Casimir bounds for spins 3/2 on a centred truncated tetrahedron

All 13 sites have spin s = 3/2. H = Σ J Sᵢ·Sⱼ over 30 bonds:
J = 4 on 1–13, 2–13, 3–13, 5–13, 7–13, 8–13, 10–13, 12–13
J = 2 on 4–13, 6–13, 9–13, 11–13
J = 1 on the path 1–2–…–12, 1–11, 1–12, 2–4, 3–9, 5–7, 6–12, 8–10
Bound E₀, the lowest of its 6.7×10⁷ energies, by splitting H into solvable pieces.

Bounds are rounded outwards (lower ones down, upper ones up). Gaps, the slack and its shares come from the printed numbers.

If H is a sum of pieces, E₀ is at least the sum of their lowest eigenvalues. S(A) sums the spins on the sites A, so S(A)² = Σ s(s+1) + 2Σ Sᵢ·Sⱼ. Two such spins of sizes a and b, coupled to c (written a ⊗ b → c), have S(A)·S(B) = [c(c+1) − a(a+1) − b(b+1)]/2. Images are under the 4 symmetries generated by (1 8 2 7)(3 5 12 10)(4 6 11 9).

Minimizing each bond, E₀ ≥ −18×(3/2)×(3/2 + 1) − 8×4×(3/2)×(3/2 + 1) − 4×2×(3/2)×(3/2 + 1) = −217.5. That would need S₁₃·S(1…12) = −12×3.75 = −45, below its minimum −28.5.

A star is a site with some of its neighbours. A linear program shares the couplings among stars:
  1.5 S₁₃·S(1…5,7,8,10,11,12) ≥ −1.5×(3/2)×(15 + 1) = −36; likewise S₁₃·S(1,2,3,5…10,12)
  0.5 S₁₃·S(1,2,3,5,7,8,10,12) ≥ −0.5×(3/2)×(12 + 1) = −9.75
  0.5 S₁·S(2,11,12,13) ≥ −0.5×(3/2)×(6 + 1) = −5.25; likewise S₂·S(1,3,4,13), S₇·S(5,6,8,13) and S₈·S(7,9,10,13)
  0.5 S₃·S(2,4,9,13) ≥ −0.5×(3/2)×(6 + 1) = −5.25; likewise S₅·S(4,6,7,13), S₁₀·S(8,9,11,13) and S₁₂·S(1,6,11,13)
  0.5 S₄·S(2,3,5,13) ≥ −0.5×(3/2)×(6 + 1) = −5.25; likewise S₆·S(5,7,12,13), S₉·S(3,8,10,13) and S₁₁·S(1,10,12,13)
Pairs in several pieces get their full J: 2×0.5 = 1 on 1–2, 1–11, 1–12, 3–4, 3–9; 2×1.5 + 2×0.5 = 4 on 1–13, 3–13; 1.5 + 0.5 = 2 on 4–13 (and pairs equivalent by symmetry). So E₀ ≥ −2×36 − 9.75 − 4×5.25 − 4×5.25 − 4×5.25 = −144.75. No weights do better: ⟨Sᵢ·Sⱼ⟩ = −3.375 on 1–2, 3–4; −2.625 on 1–11, 3–13; −2.25 on 1–12, 1–13, 3–9, 4–13 (and images) obeys all such inequalities at this energy. But it makes S(1,11,12,13)² = 15 + 2×(−2×2.625 − 3×2.25 − 3.375) = −15.75, below its minimum 0.

Adding triangles and tetrahedra:
  2 S₁₃·S(1,2,3,5,7,8,10,12) ≥ −2×(3/2)×(12 + 1) = −39
  0.5 S(1,11,12,13)² ≥ 0; likewise S(2,3,4,13)², S(5,6,7,13)² and S(8,9,10,13)²
  0.5 S(1,2,13)² ≥ 0.5×(1/2)×(3/2) = 0.375; likewise S(7,8,13)²
  0.5 S(3,9,13)² ≥ 0.5×(1/2)×(3/2) = 0.375; likewise S(4,5,13)², S(6,12,13)² and S(10,11,13)²
Pairs in several pieces get their full J: 2 + 2×1 = 4 on 1–13, 3–13; 2×1 = 2 on 4–13 (and pairs equivalent by symmetry). Subtract the squares' s(s+1) terms, 17×3.75 = 63.75. So E₀ ≥ −39 + 2×0.375 + 4×0.375 − 63.75 = −100.5. Bicliques such as S(1,13)·S(2,11,12) gain nothing.

S(A)², S(B)² and S(A)·S(B) commute, so mixed pieces are solvable too, bonded or not:
  0.79 S₁₃·S(1…5,7,8,12) + 0.07 S(1…5,7,8,12)² is least at 3/2 ⊗ 8 → 13/2: 0.79×(−13.5) + 0.07×72 = −5.625 [4 images]
  −0.14 S(1,2)·S(3,8,9,10) + 0.105 S(1,2)² + 0.03 S(3,8,9,10)² is least at 3 ⊗ 6 → 9: −0.14×18 + 0.105×12 + 0.03×42 = 0 [4 images]
  −0.14 S(1,12)·S(2,3,4,5) + 0.045 S(1,12)² + 0.06 S(2,3,4,5)² is least at 3 ⊗ 3 → 6: −0.14×9 + 0.045×12 + 0.06×12 = 0 [4 images]
  −0.14 S(1,12)·S(7,8,10,13) + 0.03 S(1,12)² + 0.075 S(7,8,10,13)² is least at 3 ⊗ 2 → 5: −0.14×6 + 0.03×12 + 0.075×6 = −0.03 [4 images]
  0.68 S(4,13)·S(2,3,5) + 0.605 S(4,13)² + 0.12 S(2,3,5)² is least at 3 ⊗ 9/2 → 3/2: 0.68×(−16.5) + 0.605×12 + 0.12×24.75 = −0.99 [4 images]
  −0.15 S₁·S₃ ≥ −0.15×(3/2)×(3/2) = −0.3375; likewise S₂·S₁₂, S₅·S₈ and S₇·S₁₀
  −0.42 S₁·S₁₀ ≥ −0.42×(3/2)×(3/2) = −0.945; likewise S₂·S₅, S₃·S₈ and S₇·S₁₂
  −0.42 S₃·S₅ ≥ −0.42×(3/2)×(3/2) = −0.945; likewise S₃·S₁₀, S₅·S₁₂ and S₁₀·S₁₂
  0.26 S₃·S₁₃ ≥ −0.26×(3/2)×(3/2 + 1) = −0.975; likewise S₅·S₁₃, S₁₀·S₁₃ and S₁₂·S₁₃
Pairs in several pieces get their full J: 2×0.21 + 2×0.15 + 4×0.14 − 2×0.14 = 1 on 1–2; 0.15 + 3×0.14 − 3×0.14 − 0.15 = 0 on 1–3; 0.14 − 0.14 = 0 on 1–4, 1–6, 1–9, 3–11; 3×0.14 − 3×0.14 = 0 on 1–5; 4×0.14 − 4×0.14 = 0 on 1–7; 0.24 + 3×0.14 + 0.12 + 0.06 − 3×0.14 − 0.42 = 0 on 1–10; 0.68 + 0.14 + 0.12 + 0.06 = 1 on 1–11, 3–4, 3–9; 0.24 + 0.15 + 3×0.14 + 0.12 + 0.09 + 2×0.06 − 0.14 = 1 on 1–12; 4×0.79 + 0.68 + 2×0.15 − 0.14 = 4 on 1–13; 0.24 + 2×0.14 + 0.12 + 0.06 − 2×0.14 − 0.42 = 0 on 3–5; 2×0.14 − 2×0.14 = 0 on 3–12; 3×0.79 + 2×0.68 + 0.26 + 0.15 − 0.14 = 4 on 3–13; 1.21 + 0.79 = 2 on 4–13 (and pairs equivalent by symmetry). Subtract the squares' s(s+1) terms, 12.6×3.75 = 47.25. So E₀ ≥ −4×5.625 − 4×0.03 − 4×0.99 − 4×0.3375 − 4×0.945 − 4×0.945 − 4×0.975 − 47.25 = −86.64.

Any state's mean energy bounds E₀ from above. A collinear state with 4, 6, 9, 11, 13 down frustrates 1–2, 1–12, 2–3, 4–13, 5–7, 6–13, 7–8, 8–10, 9–13, 11–13 and gives −8×9 − 12×2.25 + 6×2.25 + 4×4.5 = −67.5. In a coupled state Sᵢ acts as gᵢS(A) (projection theorem), with g = 1 at first. Joining A to B adds the energy K times the product S(A)·S(B), where K = Σ J gᵢgⱼ over the bonds between them:
  Align S(1,3,8,10) to 6: g = 1/4, inner bonds 1×2.25 = 2.25.
  Align S(2,5,7,12) to 6: g = 1/4, inner bonds 1×2.25 = 2.25.
  Align S(4,11,13) to 9/2: g = 1/3, inner bonds 2×2×2.25 = 9.
  S(1,3,8,10) with S₉, 6 ⊗ 3/2 → 9/2: product (24.75 − 42 − 3.75)/2 = −10.5, K = 3×1×(1/4) = 0.75, energy −7.875; g scales by (42 − 10.5)/24.75 = 14/11 and −3/11.
  S(2,5,7,12) with S₆, 6 ⊗ 3/2 → 9/2: product (24.75 − 42 − 3.75)/2 = −10.5, K = 3×1×(1/4) = 0.75, energy −7.875; g scales by (42 − 10.5)/24.75 = 14/11 and −3/11.
  S(1,3,8,9,10) with S(2,5,6,7,12), 9/2 ⊗ 9/2 → 9: product (90 − 24.75 − 24.75)/2 = 20.25, K = 4×1×(7/22)×(7/22) = 49/121, energy 3969/484; g scales by 1/2 and 1/2.
  S(1,2,3,5…10,12) with S(4,11,13), 9 ⊗ 9/2 → 9/2: product (24.75 − 90 − 24.75)/2 = −45, K = 6×1×(7/44)×(1/3) + 8×4×(7/44)×(1/3) + 2×2×(−3/22)×(1/3) = 11/6, energy −82.5.
So E₀ ≤ 2×2.25 + 9 − 2×7.875 + 3969/484 − 82.5 < −76.549, with S = 9/2.

method | certified E₀ | relative gap to −78.382
30 bonds | ≥ −217.500 | 177%
+ 4215 stars | ≥ −144.750 | 85%
+ 26 triangles and tetrahedra | ≥ −100.500 | 28%
+ 48 bicliques | ≥ −100.500 | 28%
36 pieces as above | ≥ −86.640 | 11%
best mixed pieces found on pairs, ≤ 6 connected sites, stars or bicliques (0.4 s) | ≥ −82.231 | 4.9%
SDP, ⟨O†O⟩ ≥ 0 for O linear in the spins (21 moments, <0.1 s) | ≥ −112.501 | 44%
SDP, O quadratic (807 moments, 1 s) | ≥ −78.606 | 0.29%
collinear | ≤ −67.500 | 14%
coupled | ≤ −76.549 | 2.3%
matrix-product state (80 multiplets kept, S = 9/2, 4 s) | ≤ −78.382 | 0

Uncertified ⟨Sᵢ·Sⱼ⟩, averaged over images, in the matrix-product state (coupled state in brackets): 1.82 (2.05) on 1–2, −2.91 (−2.51) on 1–11, 2.11 (2.15) on 1–12, −2.32 (−2.39) on 1–13, −2.43 (−2.51) on 3–4, −2.65 (−2.51) on 3–9, −2.37 (−2.39) on 3–13, 2.06 (2.15) on 4–13. The last split's slack, −78.382 + 86.64 = 8.258, divides among its pieces by how far their means in that state (from unrounded correlations) exceed their minima:
piece | mean | minimum | share with images
0.68 S(4,13)·S(2,3,5) + 0.605 S(4,13)² + 0.12 S(2,3,5)² | −0.29 | −0.99 | 34%
−0.14 S(1,2)·S(3,8,9,10) + 0.105 S(1,2)² + 0.03 S(3,8,9,10)² | 0.36 | 0 | 17%
0.26 S₃·S₁₃ | −0.62 | −0.975 | 17%
−0.14 S(1,12)·S(7,8,10,13) + 0.03 S(1,12)² + 0.075 S(7,8,10,13)² | 0.23 | −0.03 | 13%
0.79 S₁₃·S(1…5,7,8,12) + 0.07 S(1…5,7,8,12)² | −5.41 | −5.625 | 10%
−0.14 S(1,12)·S(2,3,4,5) + 0.045 S(1,12)² + 0.06 S(2,3,4,5)² | 0.078 | 0 | 4%
−0.42 S₃·S₅ | −0.903 | −0.945 | 2%
−0.15 S₁·S₃ | −0.301 | −0.3375 | 2%
−0.42 S₁·S₁₀ | −0.925 | −0.945 | 1%